Deep tunnelling of CF₃ in chloro(trifluoromethyl)silane

The CF₃ group of chloro(trifluoromethyl)silane (SMILES FC(F)(F)[SiH2]Cl) turns about its C–Si bond. In cm⁻¹, on 2π-periodic functions,

H = −0.467 d²/dφ² + V, V = 673(1 − cos 3φ)/2 + 5(1 − cos 6φ)/2.

V was fitted to MP2/def2-TZVP energies along a relaxed scan, and F = 0.467 comes from the reduced moment of inertia; the rounded numbers define H.

The ground state, of energy E₀, has period 2π/3. The lowest level whose state gains a phase exp(2πi/3) over that angle lies higher by δ. Bound δ without subtracting two energies. All claims are about this model, not about experiment.

Bounds on E₀, δ and the integrals M and R are rounded outwards (lower ones down, upper ones up), but the tabulated q± and ψ± to the nearest. Ratios, percentages and bounds on δ come from the printed numbers.

Put θ = 3φ, let ψ be the ground state, and write M = ∫ψ² dθ and R = ∫ψ⁻² dθ over one period. Write the other state as fψ, with f(θ + 2π) = exp(2πi/3)f(θ). Then δ = min 4.203∫ψ²|f′|²/∫ψ²|f|². Over any period f changes by √3|f|, so by Cauchy–Schwarz 3|f|² ≤ R∫ψ²|f′|², and δ ≥ 12.609/(MR). Since 4·5 < 673, V rises all the way from θ = 0 to π, and ψ falls. Now try f = 1 + (exp(2πi/3) − 1)t, with t(θ) = R⁻¹∫₀^θ ψ⁻². It has |f|² = 1 − 3t(1 − t), and ψ²t ≤ θ/R up to π, so ∫ψ²|f|² ≥ M − 3π²/R and δ ≤ 12.609/(MR − 3π²).

A rough E₀ is enough. With c = cos θ, exp(6.3c) has local energy 174.6829 − 310.0211c + 161.8171c² ≥ 26.19, which is Barta's lower bound. The state cos^24(θ/2) has ⟨c⟩ = 24/25 and energy 4.203·24²/188 + 673/50 + 5·49/(25·26) ≈ 12.877 + 13.460 + 0.377. So 26.19 ≤ E₀ ≤ 26.72.

Start at the barrier top with ψ = 1, ψ′ = 0, and follow ψ″ = qψ, q = (V − E₀)/4.203, into the well. By Sturm's comparison a larger q makes ψ larger. On 4 steps of 45°, use q₊ = (max V − 26.19)/4.203 or q₋ = (min V − 26.72)/4.203, with values of ψ± at each step's end:

θ | V | q₋ | q₊ | ψ₋ | ψ₊
180° to 135° | 673.0 to 576.9 | 130.9 | 153.9 | 4000 | 8520
135° to 90° | 576.9 to 341.5 | 74.89 | 131.0 | 4150000 | 7.12×10⁷
90° to 45° | 341.5 to 101.1 | 17.69 | 75.02 | 1.73×10⁸ | 7.44×10¹⁰
45° to 0° | 101.1 to 0.0 | −6.357 | 17.81 | held | 3.12×10¹²

The first entries are cosh(11.44π/4) and cosh(12.41π/4). ψ₋ is held constant from the step on which it would turn down, since the true ψ keeps rising. Integrating exactly, M ≤ 2∫ψ₊² ≤ 2.30×10²⁴ and R ≤ 2∫ψ₋⁻² ≤ 0.175, which already proves δ ≥ 3.13×10⁻²³ cm⁻¹. The table refines the steps, and its starred rows use 26.6968 ≤ E₀ ≤ 26.6971, from 19 plane waves and a Schur complement.

steps | M | R | δ | upper/lower | time
4 | [5.38×10¹⁶, 2.30×10²⁴] | [0.161, 0.175] | [3.13×10⁻²³, 1.46×10⁻¹⁵] | 4.7×10⁷ | 1 ms
20 | [1.80×10²⁰, 6.03×10²¹] | [0.16123, 0.16183] | [1.29×10⁻²⁰, 4.35×10⁻¹⁹] | 34 | 3 ms
100 | [7.37×10²⁰, 1.55×10²¹] | [0.16126, 0.16139] | [5.04×10⁻²⁰, 1.07×10⁻¹⁹] | 2.1 | 9 ms
500 | [9.72×10²⁰, 1.18×10²¹] | [0.161282, 0.161359] | [6.62×10⁻²⁰, 8.05×10⁻²⁰] | 1.22 | 40 ms
2500 | [1.028×10²¹, 1.114×10²¹] | [0.161286, 0.161355] | [7.01×10⁻²⁰, 7.61×10⁻²⁰] | 1.086 | 200 ms
2500* | [1.030×10²¹, 1.060×10²¹] | [0.1613494, 0.1613516] | [7.37×10⁻²⁰, 7.59×10⁻²⁰] | 1.030 | 200 ms
20000* | [1.0431×10²¹, 1.0468×10²¹] | [0.16135038, 0.16135069] | [7.465×10⁻²⁰, 7.492×10⁻²⁰] | 1.0036 | 1.5 s

At 2500 steps the rough E₀ accounts for 64% of ln(upper/lower). In the end E₀ is known to 0.0003 cm⁻¹ and δ to 2.7×10⁻²², or 0.36% of itself; subtraction would need both levels to 24 digits (uncertified, it gives 7.4786×10⁻²⁰). Half a tunnelling period of the CF₃ group in chloro(trifluoromethyl)silane is about 2.2×10⁸ s. Mathieu's deep-well formula 25.218·√(2/π)·s^(3/4)·exp(−4√s), with s = 673/4.203 ≈ 160.124 and the term 5(1 − cos 6φ)/2 ignored, gives 9.44×10⁻²⁰, or 1.26 times the lower bound.

Gaps and ratios use the printed bounds unless stated. Intermediate decimals and uncertified values are each rounded from full precision. The final bounds are the row with 20000 steps, and the worked staircase is the first row.